A waveguide of width 5 with two bulges

x | 0 | 2 | 5 | 11 | 13 | 15 | 17 | 20 | 26 | 30 | 34
ceiling | 5 | 8 | 8 | 10 | 9 | 6 | 4 | 6 | 8 | 8 | 5
floor | 0 | 0 | 0 | 0 | 0 | 0 | 0 | 0 | 0 | 0 | 0

Two hard walls run straight between these heights, and level beyond them. Bound the eigenvalues λₙ of −∇² below the continuum.

Bounds are rounded outwards (lower ones down, upper ones up), and all levels with the potential V are rounded down. Gaps and percentages come from the printed numbers.

The continuum's edge is π²/25 = 0.3947842. A cross-section of width w costs at least V = π²/w², so the lowest level of −f″ + Vf is a lower bound. Trial states f(x) times the local transverse ground state instead see W = V + (π²(a² + ab + b²)/3 + (a − b)²/4)/w², where a and b are the floor's and ceiling's slopes. So every level of −f″ + Wf is an upper bound (Born–Huang).

x | w | a, b | Ww²
0 to 2 | 5 to 8 | 0, 3/2 | 7π²/4 + 9/16 = 17.83
2 to 5 | 8 | 0, 0 | π² = 9.870
5 to 11 | 8 to 10 | 0, 1/3 | 28π²/27 + 1/36 = 10.26
11 to 13 | 10 to 9 | 0, −1/2 | 13π²/12 + 1/16 = 10.75
13 to 15 | 9 to 6 | 0, −3/2 | 7π²/4 + 9/16 = 17.83
15 to 17 | 6 to 4 | 0, −1 | 4π²/3 + 1/4 = 13.41
17 to 20 | 4 to 6 | 0, 2/3 | 31π²/27 + 1/9 = 11.44
20 to 26 | 6 to 8 | 0, 1/3 | 28π²/27 + 1/36 = 10.26
26 to 30 | 8 | 0, 0 | π² = 9.870
30 to 34 | 8 to 5 | 0, −3/4 | 19π²/16 + 9/64 = 11.86

At the energy edge − κ², the solution that decays on the left starts with f′/f = κ. By Sturm, a level lies lower exactly if f has a node or ends with f′/f < −κ. In unit steps, integrate with each step's least V at κ = 0.5, and with its largest W at κ = 0.46. The integration carries unrounded values.

to x | w there | least V | f′/f | largest W | f′/f
1 | 13/2 | 0.234 | 0.395 | 0.713 | 0.655
2 | 8 | 0.154 | 0.290 | 0.422 | 0.545
3 | 8 | 0.154 | 0.232 | 0.154 | 0.333
4 | 8 | 0.154 | 0.196 | 0.154 | 0.227
5 | 8 | 0.154 | 0.172 | 0.154 | 0.161
6 | 25/3 | 0.142 | 0.144 | 0.160 | 0.119
7 | 26/3 | 0.131 | 0.114 | 0.148 | 0.074
8 | 9 | 0.122 | 0.082 | 0.137 | 0.025
9 | 28/3 | 0.113 | 0.046 | 0.127 | −0.032
10 | 29/3 | 0.106 | 0.006 | 0.118 | −0.102
11 | 10 | 0.099 | −0.040 | 0.110 | −0.198
12 | 19/2 | 0.099 | −0.091 | 0.119 | −0.330
13 | 9 | 0.109 | −0.140 | 0.133 | −0.574
14 | 15/2 | 0.122 | −0.189 | 0.317 | −0.991
15 | 6 | 0.175 | −0.196 | 0.495 | −7.0
16 | 5 | 0.274 | −0.088 | 0.536 | node
17 | 4 | 0.395 | 0.156 | 0.838 | –
18 | 14/3 | 0.453 | 0.382 | 0.715 | –
19 | 16/3 | 0.347 | 0.421 | 0.525 | –
20 | 6 | 0.274 | 0.388 | 0.402 | –
21 | 19/3 | 0.246 | 0.353 | 0.285 | –
22 | 20/3 | 0.222 | 0.319 | 0.256 | –
23 | 7 | 0.201 | 0.285 | 0.231 | –
24 | 22/3 | 0.184 | 0.252 | 0.209 | –
25 | 23/3 | 0.168 | 0.220 | 0.191 | –
26 | 8 | 0.154 | 0.188 | 0.175 | –
27 | 8 | 0.154 | 0.166 | 0.154 | –
28 | 8 | 0.154 | 0.151 | 0.154 | –
29 | 8 | 0.154 | 0.139 | 0.154 | –
30 | 8 | 0.154 | 0.131 | 0.154 | –
31 | 29/4 | 0.154 | 0.124 | 0.226 | –
32 | 13/2 | 0.188 | 0.148 | 0.281 | –
33 | 23/4 | 0.234 | 0.205 | 0.359 | –
34 | 5 | 0.299 | 0.294 | 0.474 | –

The first ends above −0.5 with no node, so no level is below 0.1447. The second has a node, so λ₁ ≤ 0.1832. These and finer steps give these levels, where with V only the first is a bound:

step | levels with V | with W
1 | 0.1507, 0.1989, 0.2435, 0.3024, 0.3600 | 0.1801, 0.2217, 0.3129, 0.3576
1/4 | 0.1559, 0.2036, 0.2536, 0.3140, 0.3760 | 0.1739, 0.2159, 0.2988, 0.3438
1/32 | 0.1575, 0.2051, 0.2568, 0.3176, 0.3807 | 0.1722, 0.2143, 0.2951, 0.3401

Cutting off a lead 1.5 widths down with a Robin wall of coefficient κ leaves a tail that costs at least its threshold minus κ². So λₙ is at least the smaller of that and the cut region's n-th level, which finite elements bound by Lehmann–Goerisch. The same functions, with tails that decay at the rate κ, give upper bounds. Binding is the edge minus the upper bound.

n | κ | lower | upper | binding/edge | gap/binding
1 | 0.4757 | 0.168435 | 0.168437 | 57.3% | 0.00088%
2 | 0.427 | 0.212358 | 0.212359 | 46.2% | 0.00055%
3 | 0.3339 | 0.283225 | 0.283228 | 28.3% | 0.0027%
4 | 0.2458 | 0.334326 | 0.334328 | 15.3% | 0.0033%

Neumann cuts at x = 0 and 34 leave level 5 at or above 0.4065, so exactly four levels lie below the edge. Of the binding energies of the first four, in steps of 1/32, V gives 105%, 104%, 124% and 128%, and W gives 98%, 99%, 89% and 90%. The stepped V also has one spurious level.